Exactly solvable pieces for the spin-1 Heisenberg model on a planar tiling (3⁶; 3².4.3².4; 3².4²; 4⁶), J = (1, 1, 1, 1)

Spins 1 sit on an infinite planar tiling with the polygons (3⁶; 3².4.3².4; 3².4²; 4⁶) around its vertices. Its 2D cell has twelve sites (A1 to A3, B1, B2, C, D1 to D6), and B2(−1,0) is B2 shifted by (−1,0) cells. Each cell's 30 bonds form four symmetry classes:
class 1, J₁ = 1: A1–B1, A1–B2(−1,0), A2–B1, A2–B2, A3–B1, A3–B2(−1,1) (making a connected net)
class 2, J₂ = 1: A1–D1, A1–D3, A1–D5(−1,0), A1–D6, A2–D1, A2–D2, A2–D4, A2–D5, A3–D2, A3–D3(0,1), A3–D4(−1,1), A3–D6 (making a connected net)
class 3, J₃ = 1: B1–D1, B1–D2, B1–D6, B2–D3(1,0), B2–D4, B2–D5 (making three-arm stars)
class 4, J₄ = 1: C–D1, C–D2(0,−1), C–D3, C–D4, C–D5(0,−1), C–D6(1,−1) (making six-arm stars)
H = Σ J Sᵢ·Sⱼ counts each bond once, with ħ = 1. Bound the ground-state energy per site, e.

Decimal bounds are rounded outwards (lower ones down, upper ones up). Gaps and percentages come from the printed numbers.

Let cₖ be the mean of ⟨S·S⟩ over class k. The classes have 1/2, 1, 1/2 and 1/2 bonds per site, so e = (1/2)c₁ + c₂ + (1/2)c₃ + (1/2)c₄. An operator inequality on a small piece, averaged over its symmetry copies, constrains c₁, c₂, c₃ and c₄ in any state. Minimizing e under such constraints gives a lower bound. A piece's sites are numbered as listed, and a sum of spins shares its letter with its quantum number.

Single bonds allow −2 ≤ c₁, c₂, c₃, c₄ ≤ 1, so e ≥ −5, with the optimum c = (−2, −2, −2, −2).

Stars.
(a) On the four-arm star {A1, D1, D3, D6, D5(−1,0)}, K = S₂+S₃+S₄+S₅ and T = S₁+K give S₁·K = (1/2)T(T+1) − (1/2)K(K+1) − 1, with minimum −5 at (K, T) = (4, 3) (next −4 at (3, 2), then −3 at (2, 1)). Its four bonds of class 2 give 4c₂ ≥ −5, which the last optimum's −8 violates.
(b) On the six-arm star {B1, A1, A2, A3, D1, D2, D6}, K = S₂+…+S₇ and T = S₁+K give S₁·K = (1/2)T(T+1) − (1/2)K(K+1) − 1, with minimum −7 at (K, T) = (6, 5) (next −6 at (5, 4), then −5 at (4, 3)). Its bonds 1–2, 1–3, 1–4 (class 1) and 1–5, 1–6, 1–7 (class 3) give 3c₁ + 3c₃ ≥ −7, which the last optimum's −12 violates.
(c) The six-arm star {C, D1, D3, D4, D2(0,−1), D5(0,−1), D6(1,−1)} has the levels of (b). Its six bonds of class 4 give 6c₄ ≥ −7, which the last optimum's −12 violates.
By (a), (b) and (c), e = (1/4)(4c₂) + (1/6)(3c₁ + 3c₃) + (1/12)(6c₄) ≥ −5/4 − 7/6 − 7/12 = −3, now at c = (−1, −5/4, −4/3, −7/6).

Simplices.
(d) On the triangle {A2, B1, D1}, T = S₁+S₂+S₃ gives S₁·S₂ + S₁·S₃ + S₂·S₃ = (1/2)T(T+1) − 3, with minimum −3 at T = 0 (next −2 at 1, then 0 at 2). Its bonds 1–2 (class 1), 1–3 (class 2) and 2–3 (class 3) give c₁ + c₂ + c₃ ≥ −3, which the last optimum's −43/12 violates.
By (a), (c) and (d), e = (1/8)(4c₂) + (1/12)(6c₄) + (1/2)(c₁ + c₂ + c₃) ≥ −5/8 − 7/12 − 3/2 = −65/24, now at c = (−5/12, −5/4, −4/3, −7/6).

Complete multipartite pieces gain nothing, as c = (−5/12, −5/4, −4/3, −7/6) still satisfies all 3 inequalities kept for these pieces, which aren't listed here.

Pieces with weighted inner bonds.
(e) On the 7-site piece {A1, B1, D1, D6, B2(−1,0), D3, D5(−1,0)}, K = S₃+S₄, L = S₂+K, M = S₆+S₇, N = S₅+M, P = L+N and T = S₁+P give 2S₁·P + S₅·M + S₂·K = T(T+1) − P(P+1) + (1/2)N(N+1) − (1/2)M(M+1) + (1/2)L(L+1) − (1/2)K(K+1) − 4, with minimum −12 at (K, L, M, N, P, T) = (2, 1, 2, 1, 2, 1), (2, 1, 2, 2, 3, 2) and (2, 2, 2, 2, 4, 3) (next −11 at (2, 1, 2, 3, 4, 3) and (2, 2, 2, 3, 5, 4)), up to swapping like groups of sites. Its bonds 1–2, 1–5 (class 1), 1–3, 1–4, 1–6, 1–7 (class 2) and 2–3, 2–4, 5–6, 5–7 (class 3), counted with their weights, give 4c₁ + 8c₂ + 4c₃ ≥ −12, which the last optimum's −17 violates.
By (c) and (e), e = (1/12)(6c₄) + (1/8)(4c₁ + 8c₂ + 4c₃) ≥ −7/12 − 3/2 = −25/12, now at c = (−17/18, −7/9, −1/2, −7/6).

Trial states give upper bounds.
Point the spins in a plane, with A1 at 0°, A2 at 0°, A3 at 0°, B1 at 105°, B2 at 105°, C at 30°, D1 at 210°, D2 at 210°, D3 at 210°, D4 at 210°, D5 at 210°, D6 at 210° in every cell. Then c₁ = cos 105°, c₂ = cos 150°, c₃ = cos 105° and c₄ = cos 180°, so e ≤ −1.6248.
Put D1, D2, D3, D4, D5 and D6 down and A1, A2, A3, B1, B2 and C up in every cell. Then 0 of 6, 12 of 12, 6 of 6 and 6 of 6 bonds are antiparallel, so c = (1, −1, −1, −1) and e ≤ −3/2 = −1.5.
On each antiparallel bond, with i up and j down, now apply exp(−2iθ SˣᵢSʸⱼ), and write s = sin θ, u = cos θ. These gates commute, and a partner of spin S shortens a site's mean spin by u^(2S). Summing 2S over a site's partners gives m = 8 (A1, A2, A3, D1, D2, D3, D4, D5, D6), 6 (B1, B2) and 12 (C). With g = uᵐ⁻¹, a gated bond's ⟨S·S⟩ is multiplied by gᵢgⱼ + s(gᵢ + gⱼ), and any other's by u^(2S) for each partner that its ends don't share:
  c₁ = u⁶
  c₂ = −u¹⁴ − 2su⁷
  c₃ = −u¹² − su⁵ − su⁷
  c₄ = −u¹⁸ − su⁷ − su¹¹
At s = 0.14, c ≈ (0.94234, −1.13187, −1.15188, −1.09300) and e ≤ −1.7831.
Or isolate the square {A1, C, D1, D3} and the braced squares {A2, B2, D4, D5} and {A3, B1, D2, D6}, repeated in every cell. Rotation-averaged ground states make all other bonds vanish. On {A1, C, D1, D3}, K = S₁+S₂, L = S₃+S₄ and T = K+L give K·L = (1/2)T(T+1) − (1/2)L(L+1) − (1/2)K(K+1), with minimum −6 at (K, L, T) = (2, 2, 0). On {A2, B2, D4, D5}, K = S₃+S₄ and T = S₁+S₂+K give S₁·S₂ + S₁·K + S₂·K = (1/2)T(T+1) − (1/2)K(K+1) − 2, with minimum −5 at (K, T) = (2, 0). So e ≤ (−6 − 2 × 5)/12 = −4/3 < −1.3333.

Each row keeps the pieces above it, except in the last column. Gaps run from the exact fractions above to the −1.7831 of the gated state, relative to its magnitude.
pieces added | inequalities kept for these pieces (the strongest for each left side) | e ≥ | gap | e ≥ from these and single bonds
single bonds | 8 | −5.0000 | 180% | −5.0000
stars | 20 | −3.0000 | 68% | −3.0000
simplices | 1 | −2.7084 | 52% | −3.5000
complete multipartite pieces | 3 | −2.7084 | 52% | −4.0000
pieces with weighted inner bonds | 68 | −2.0834 | 17% | −2.2500
The last column also rests on:
  2c₁ + 2c₂ ≥ −6, from equal weights on the square {A1, A2, B1, D1} (opposite corners first)
  2c₂ + 2c₃ ≥ −6, from equal weights on the square {A1, B1, D1, D6} (opposite corners first)
  2c₁ + 4c₂ + 2c₃ + 2c₄ ≥ −9, from weights 2 (1–2, 1–3, 1–4, 1–5) and 1 (3–4, 3–5) on the 5-site piece {D1, C, B1, A1, A2}
  for simplices, e = (1/2)c₂ + (1/2)c₄ + (1/2)(c₁ + c₂ + c₃) ≥ −1 − 1 − 3/2 = −7/2
  for complete multipartite pieces, e = (1/2)c₄ + (1/4)(2c₁ + 2c₂) + (1/4)(2c₂ + 2c₃) ≥ −1 − 3/2 − 3/2 = −4
  for pieces with weighted inner bonds, e = (1/4)(2c₁ + 4c₂ + 2c₃ + 2c₄) ≥ −9/4
Of the inequalities kept in all rows together, 84 aren't printed above, as no bound in the table needs them.

So −2.0834 ≤ e ≤ −1.7831. The gated state leaves slack 0.4420 in (c) and 2.1069 in (e). Multiplied by 1/12 and 1/8, that is 12% and 88% of the gap of 0.3003. With e ≤ −1.7831, single bonds and the lettered inequalities force −1.250 ≤ c₂ ≤ −0.033; −1.167 ≤ c₄ ≤ −0.566.